A Coulomb centre in an anisotropic trap

(a) A particle in three dimensions has H = p₁² + p₂² + (1/4)p₃² − 2/r + x²/4 + z²/16, with ħ = 1 and momenta p₁, p₂, p₃ along x, y, z. Enclose its lowest energy E₀.
(b) As in (a), with H = p₁² + p₂² + (1/4)p₃² − 2/r + x²/4 + z².

Bounds are rounded outwards (lower ones down, upper ones up). Gaps and percentages come from the rounded numbers as printed.

(a) Split the coefficient of pᵢ² as sᵢ² + tᵢ². Expanding Σ‖(sᵢ∂ᵢ + κxᵢ/r)ψ‖² ≥ 0 gives Σsᵢ²pᵢ² ≥ (κ/r)Σsᵢ(1 − xᵢ²/r²) − κ², and the last sum is at least that of the two smallest sᵢ, so κ can be set to cancel the Coulomb term. The rest of each kinetic term goes to the trap, as t²p² + w²x² ≥ tw.

All of the kinetic energy: s = (1, 1, 1/2) needs κ = 2/(1/2 + 1) = 4/3, so E₀ ≥ −16/9 > −1.78.

One share for all axes: s = (24/25, 24/25, 12/25) leaves t = (7/25, 7/25, 7/50), and needs κ = 2/(12/25 + 24/25) = 25/18, so E₀ ≥ −625/324 + 7/50 + 7/200 = −5683/3240 > −1.76.

A share for each axis: s = (24/25, 1, 1/2) leaves t = (7/25, 0, 0), and needs κ = 2/(1/2 + 24/25) = 100/73, so E₀ ≥ −10000/5329 + 7/50 > −1.74.

A radial state sees the averages over the axes, (3/4)(−∇² + V) with V = 5r²/36 − 8/(3r); call the bracket's lowest level ε. The state ψ = e^(−ar) has ⟨rⁿ⁺¹⟩/⟨rⁿ⟩ = (n + 3)/(2a), and kinetic energy a². So ⟨−∇² + V⟩ = a² + 5/(12a²) − 8a/3, which has a minimum near a = 1.47, and a = 3/2 gives ε ≤ 9/4 + 5/27 − 4 = −169/108 < −1.56. Hence, from the unrounded value, E₀ ≤ (3/4)ε ≤ −169/144 < −1.17.

So −1.74 ≤ E₀ ≤ −1.17, a gap of 33% of the kinetic energy (1.72). Numerically (uncertified) E₀ ≈ −1.361. On the same scale the lower bounds −1.78, −1.76 and −1.74 miss it by 24%, 23% and 22%, and the upper by 11%.

(b) All of the kinetic energy: s = (1, 1, 1/2) needs κ = 2/(1/2 + 1) = 4/3, so E₀ ≥ −16/9 > −1.78.

One share for all axes: s = (24/25, 24/25, 12/25) leaves t = (7/25, 7/25, 7/50), and needs κ = 2/(12/25 + 24/25) = 25/18, so E₀ ≥ −625/324 + 7/50 + 7/50 = −13357/8100 > −1.65.

A radial state sees the averages over the axes, (3/4)(−∇² + V) with V = 5r²/9 − 8/(3r); call the bracket's lowest level ε. Take ψ = (1 + 2r)φ with φ = e^(−5r/2), so that ψ′/φ = −5r − 1/2. Averaging over the normalized φ², ⟨rⁿ⁺¹⟩/⟨rⁿ⟩ = (n + 3)/5, so ⟨1/r⟩ = 5/2, ⟨r⟩ = 3/5, ⟨r²⟩ = 12/25, ⟨r³⟩ = 12/25 and ⟨r⁴⟩ = 72/125. Then
  norm = ⟨4r² + 4r + 1⟩ = 48/25 + 12/5 + 1 = 133/25
  kinetic = ⟨25r² + 5r + 1/4⟩ = 12 + 3 + 1/4 = 61/4
  potential = ⟨20r⁴/9 + 20r³/9 + 5r²/9 − 32r/3 − 32/3 − 8/(3r)⟩ = 32/25 + 16/15 + 4/15 − 32/5 − 32/3 − 20/3 = −528/25
and ε ≤ (61/4 − 528/25)/(133/25) = −587/532 < −1.10. Hence, from the unrounded value, E₀ ≤ (3/4)ε ≤ −1761/2128 < −0.82.

So −1.65 ≤ E₀ ≤ −0.82, a gap of 43% of the kinetic energy (1.92). Numerically (uncertified) E₀ ≈ −1.221. On the same scale the lower bounds −1.78 and −1.65 miss it by 29% and 22%, and the upper by 21%.